³¹P in the d5/2–s1/2–d3/2 shell model with pairing and quadrupole forces, spin 11/2

³¹P is modelled as seven protons and eight neutrons outside an inert ¹⁶O core, in the finite basis of the orbits 0d5/2, 1s1/2 and 0d3/2 at ε = 0, 0.9 and 5.1 MeV. They interact only through isovector pairing of time-reversed states, with G = 0.8 MeV (so that a J = 0 pair in one orbit gains (j + ½)G), and the force −0.2 MeV·(r₁r₂/b²)² P₂(cos θ₁₂) between distinct nucleons, for oscillator orbitals of length b. Bound E, the lowest of the 5,310 levels with spin I = 11/2.

Bounds are rounded outwards (lower ones down, upper ones up). Gaps come from the printed numbers, and each set of other percentages is rounded to sum to 100%, counting any unlisted rest.

Diagonal elements of the interaction V, in MeV:
d5/2–d5/2, J = 0…5: −2.96, −0.37, −0.06, 0.23, 0.28, −0.20
d5/2–s1/2, J = 2, 3: 0.08, −0.40 (T = 0) and −0.08, 0.40 (T = 1)
d5/2–d3/2, J = 1…4: −0.43, 0.15, 0.22, −0.20 (T = 0) and −0.35, −0.04, 0.40, −0.08 (T = 1)
s1/2–s1/2, J = 0, 1: −0.80, 0
s1/2–d3/2, J = 1, 2: −0.40, −0.08 (T = 0) and 0.40, 0.08 (T = 1)
d3/2–d3/2, J = 0…3: −2.09, −0.10, 0.29, −0.10
Between J = 0 pairs in d5/2, s1/2, d3/2, V ≈ [−2.96, −2.08, −2.13; −2.08, −0.80, −1.70; −2.13, −1.70, −2.09].

Average over all determinants of protons (d5/2)⁶ (s1/2)¹, neutrons (d5/2)⁶ (s1/2)². Pair counts times means of the unrounded V, isospin 0 then 1, are 21·(−0.080) + 45·(−0.048) for d5/2–d5/2, 9·(−0.200) + 27·0.200 for d5/2–s1/2 and 1.5·0 + 1.5·(−0.800) for s1/2–s1/2. With Σε = 2.7, this centroid, taken without regard to spin, is 1.26.

H is the sum over 105 pairs of V + (ε₁ + ε₂)/14, whose lowest eigenvalues, with their (J, T), are at least −5.827 (0, 1), −1.102 (1, 0), −0.840 (3, 0) and −0.735 (2, 1). So E ≥ 105·(−5.827) ≥ −611.84. By Sasaki's bound one pair state holds at most (15 − 1)/2 = 7 pairs, so filling the multiplets gives E ≥ 21·(−5.827) + 21·(−1.102) + 49·(−0.840) + 14·(−0.735) ≥ −196.96.

Minimizing ⟨H⟩ over two-body density matrices that obey necessary conditions gives a lower bound. Coupled to good angular momentum, the matrix has 63 entries, with ⟨I²⟩ = 143/4 (which fixes the spin only on average) and ⟨T²⟩ ≥ 3/4. D, Q and G require ⟨O†O⟩ ≥ 0 for O = aa, a†a† and a†a, and T1 and T2 require ⟨O†O + OO†⟩ ≥ 0 for a†a†a† and a†a†a, in blocks labelled by the rank and isospin of O. Where a row's optimum clearly violates a block not yet imposed, one is named.
conditions | blocks, largest size | E ≥ | gap | violated eigenvalue | time
D | 10, 5 | −357.66 | 5975% | G(1, 0): −16 | 30 ms
DQ | 20, 5 | −101.71 | 1758% | G(1, 0): −3.5 | 40 ms
DG | 22, 8 | −9.01 | 231% | Q(3, 0): −0.17 | 60 ms
DQG | 32, 8 | −6.00 | 182% | T2(3/2, 1/2): −0.19 | 70 ms
+T1 | 45, 22 | −5.09 | 167% | T2(1/2, 1/2): −0.12 | 0.2 s
+T2 | 60, 66 | −1.02 | 99.5% | – | 1 s
From above, diagonalization (13,227 states, 2 s) gives 5.02. So −1.02 ≤ E ≤ 5.02 MeV, with the lower bound from the +T2 row, whose own certificate isn't printed. Gaps to that upper bound are shares of 6.07 MeV, the depth of V's lowest eigenvalue.

In the trial state, the DQG certificate's squares make up its gap of 11.02 MeV (G 83%, Q 17%). Of its 12 G blocks, these matter most. Listed, from unrounded values, are the lowest eigenvalue at the DQ optimum, the MeV lost if the block is dropped, its squares' value in the trial state, and the main transitions in its leading square.
block | eigenvalue | loss | value | transitions
(1, 0) | −3.50 | 7.5 | 1.51 | 77% d3/2→d5/2, 9% d3/2→d3/2, 7% d5/2→d3/2
(3, 0) | −2.37 | 2.4 | 3.45 | 49% d3/2→d5/2, 27% d5/2→d5/2, 17% d5/2→d3/2
(2, 0) | −2.88 | 2.3 | 1.56 | 70% d3/2→d5/2, 17% d5/2→d3/2, 4% s1/2→d3/2
(1, 1) | −1.32 | 2.1 | 1.88 | 58% d3/2→d5/2, 20% d5/2→d5/2, 15% s1/2→s1/2
(4, 0) | −1.05 | 0.11 | 0.40 | 82% d3/2→d5/2, 18% d5/2→d3/2
(2, 1) | −0.68 | 0.073 | 0.38 | 31% d3/2→d5/2, 30% s1/2→d5/2, 26% d3/2→s1/2

The orbits' occupations (uncertified), and the number of pairs in the fullest J = 0 isotriplet:
optimum | d5/2 | s1/2 | d3/2 | pairs
DQ | 7.82 | 2.00 | 5.18 | 23.78
DQG | 9.24 | 2.81 | 2.95 | 4.21
+T1 | 9.29 | 2.95 | 2.77 | 4.11
+T2 | 9.77 | 3.24 | 1.99 | 3.30
diagonalization | 9.73 | 3.58 | 1.69 | 2.72

With ⟨H⟩ ≤ 5.02 added, the last rung proves that the lowest state has, on average, 7.41 to 11.31 nucleons in d5/2, 0.67 to 4.00 in s1/2 and 0.57 to 4.68 in d3/2. So d5/2 holds at least 0.69 fewer than the 12 of simple filling.